A donor in a parabolic dot and a tilted magnetic field

The dot has frequency 1 along an axis at sin²θ = 0.36 to z, and 4 across it, and B = 0.5 lies along z. In effective atomic units and without spin, H = ½(p + A)² + 5.3x² + 8y² + 3.2z² − 7.2xz − 1/r, with A = (−0.25y, 0.25x, 0). Enclose E, the lowest level with even parity under inversion, in the 3D continuum.

Bounds, including intermediate ones, are rounded outwards (lower ones down, upper ones up). Gaps and percentages come from the printed numbers.

Expanded, H = H₀ − 1/r with H₀ = ½p² + 5.33125x² + 8.03125y² + 3.2z² − 7.2xz + 0.25L_z. Its normal modes have Ω⁶ − 33.25Ω⁴ + 289.6Ω² − 256 = 0, or Ω = 0.99701, 3.8109 and 4.2110. So its spectrum in the sector starts at E₀ ≈ 4.509.

By the diamagnetic inequality, 0.205(p + A)² − 1/r ≥ −0.5/0.41. The rest of H is at least 3.460, so E ≥ 2.240. Giving 0.205p² to the attraction puts its level n = 1 at −0.5/0.41. Then H₀ − 0.205p² has Ω⁶ − 19.66875Ω⁴ + 100.6Ω² − 51.52 = 0, or Ω = 0.7582, 2.883 and 3.283, so it's at least 3.462. Together, E ≥ 2.242. From above, the trial function e^(−λr) with nℓ, m = 1s, 0 has ⟨H⟩ = 0.5λ² − λ + 16.5625/λ², and λ = 2.7 gives E ≤ 3.217.

To prove E ≥ ε, show that H − ε has no negative eigenvalue. For a share t of the kinetic energy, write H − ε = [t(p² + λ²)/2 − 1/r] + W. The bracket is diagonal in the Sturmians, which are Coulomb functions with the common exponent λ and ⟨1/r⟩ = 1. Its entries are tλn − 1, with n = radial nodes + ℓ + 1, so only the first few are negative. If W ≥ 0, then W ≥ WP(PWP)⁻¹PW for any projector P (Aronszajn), and with P on a few Sturmians that leaves a finite matrix. For one function φ, with w = ⟨s, Wφ⟩ on each Sturmian s, the determinant changes sign, so that one negative eigenvalue is lifted, if ⟨φ, Wφ⟩ + Σw²/(tλn − 1) < 0. Sturmians left out of a table have w = 0.

Take t = 0.241, λ = 3.5 and ε = 2.447. Then H₀ − 0.1205p² has Ω⁶ − 25.266875Ω⁴ + 166.67552Ω² − 110.90856 = 0, or Ω = 0.86466, 3.2957 and 3.6956, so it's at least 3.9279. That is at least ε + tλ²/2 = 3.923125, so W ≥ 0. For the single Sturmian φ with nℓ, m = 1s, 0, which L_z annihilates,
  Wφ = [2.6565/r − 8.572 + 5.33125x² + 8.03125y² + 3.2z² − 7.2xz]φ.
The table has each operator's element between s and φ at λ = 1. By scaling, w is their sum with the weights −8.572/3.5 ≈ −2.44914, 5.33125/3.5³ ≈ 0.124344, 8.03125/3.5³ ≈ 0.187318, 3.2/3.5³ ≈ 0.0746356 and −7.2/3.5³ ≈ −0.167930, plus 2.6565 for s = φ.
s (nℓ, m) | overlap | x² | y² | z² | xz | w | tλn − 1 | w²/(tλn − 1)
1s, 0 | 1 | 1 | 1 | 1 | 0 | 0.59366 | −0.1565 | −2.2520
2s, 0 | −√2/2 | −3√2/2 | −3√2/2 | −3√2/2 | 0 | 0.91234 | 0.687 | 1.2116
3s, 0 | 0 | √3 | √3 | √3 | 0 | 0.66909 | 1.5305 | 0.29251
3d, 2 | 0 | 3/2 | −3/2 | 0 | 0 | −0.094461 | 1.5305 | 0.00583
3d, 1 | 0 | 0 | 0 | 0 | −3/2 | 0.25190 | 1.5305 | 0.041459
3d, 0 | 0 | −√6/2 | −√6/2 | √6 | 0 | −0.19889 | 1.5305 | 0.025846
3d, −1 | 0 | 0 | 0 | 0 | 3/2 | −0.25190 | 1.5305 | 0.041459
3d, −2 | 0 | 3/2 | −3/2 | 0 | 0 | −0.094461 | 1.5305 | 0.00583
4s, 0 | 0 | −1/2 | −1/2 | −1/2 | 0 | −0.19315 | 2.374 | 0.015715
4d, 2 | 0 | −√6/4 | √6/4 | 0 | 0 | 0.038564 | 2.374 | 6.26e-4
4d, 1 | 0 | 0 | 0 | 0 | √6/4 | −0.10284 | 2.374 | 0.00445
4d, 0 | 0 | 1/2 | 1/2 | −1 | 0 | 0.081195 | 2.374 | 0.00278
4d, −1 | 0 | 0 | 0 | 0 | −√6/4 | 0.10284 | 2.374 | 0.00445
4d, −2 | 0 | −√6/4 | √6/4 | 0 | 0 | 0.038564 | 2.374 | 6.26e-4
The last column and ⟨φ, Wφ⟩ = 0.59366 add up to −0.0052 < 0. That lifts the bracket's only negative entry, so E ≥ 2.447.

Now P takes all Sturmians with n ≤ N. The upper bound is Rayleigh–Ritz's in the same shells, with its own λ, and both are checked in interval arithmetic.
N | functions | λ | t | lower | upper | gap/binding | seconds, given λ
1 | 1 | 3.5 | 0.241 | 2.449 | 3.22 | 0.39 | 0.02
2 | 2 | 4.5 | 0.162 | 2.478 | 2.84 | 0.18 | 0.02
3 | 8 | 4 | 0.193 | 2.500 | 2.617 | 0.059 | 0.02
5 | 29 | 4 | 0.1912 | 2.5247 | 2.5360 | 0.0057 | 0.05
7 | 72 | 6 | 0.09756 | 2.52750 | 2.52898 | 7.5e-4 | 0.1
10 | 190 | 6 | 0.09753 | 2.528020 | 2.528088 | 3.4e-5 | 0.6
14 | 504 | 8 | 0.05778 | 2.5280448 | 2.5280488 | 2.0e-6 | 5
With E₀ ≈ 4.50948656, the binding energy obeys 1.9814377 ≤ E₀ − E ≤ 1.9814418, and relative gaps use its lower end. The earlier lower bounds fall short of the best upper one by 15% (diamagnetic inequality), 14% (shared kinetic energy) and 4.1% (one-function projection).

Keeping only the lowest angular momenta, at N = 10 and the same λ, with t searched afresh:
max ℓ | its weight in ψ at N = 14 (uncertified) | lower | upper
0 | 0.9524 | 2.498 | 2.76
2 | 0.0447 | 2.5260 | 2.552
4 | 0.0027 | 2.52787 | 2.5307
6 | 1.9e-4 | 2.528010 | 2.52835

The best Ritz function's moments (uncertified), with the first trial's in brackets, are ⟨1/r⟩ ≈ 2.25 (2.70), ⟨x²⟩ ≈ 0.155 (0.137), ⟨y²⟩ ≈ 0.106 (0.137), ⟨z²⟩ ≈ 0.193 (0.137), ⟨xz⟩ ≈ 0.0650 (0) and ⟨L_z⟩ ≈ −0.00481 (0).

Other levels, bounded the same way:
sector | level | lower | upper | level − E ≥ | ≤
odd ℓ | 1 | 4.5123 | 4.5139 | 1.9842 | 1.9859

The sector's lowest level of H + gz² is concave in g, and its slope is the mean ⟨z²⟩. So the chords between lower bounds at ±g and E ≤ 2.5280488 enclose that mean.
g | lower at g | lower at −g | mean ≥ | ≤
0.1 | 2.5471028 | 2.5084583 | 0.1905 | 0.1960
0.01 | 2.5299726 | 2.5261035 | 0.1923 | 0.1946
0.002 | 2.5284313 | 2.5276509 | 0.1912 | 0.1990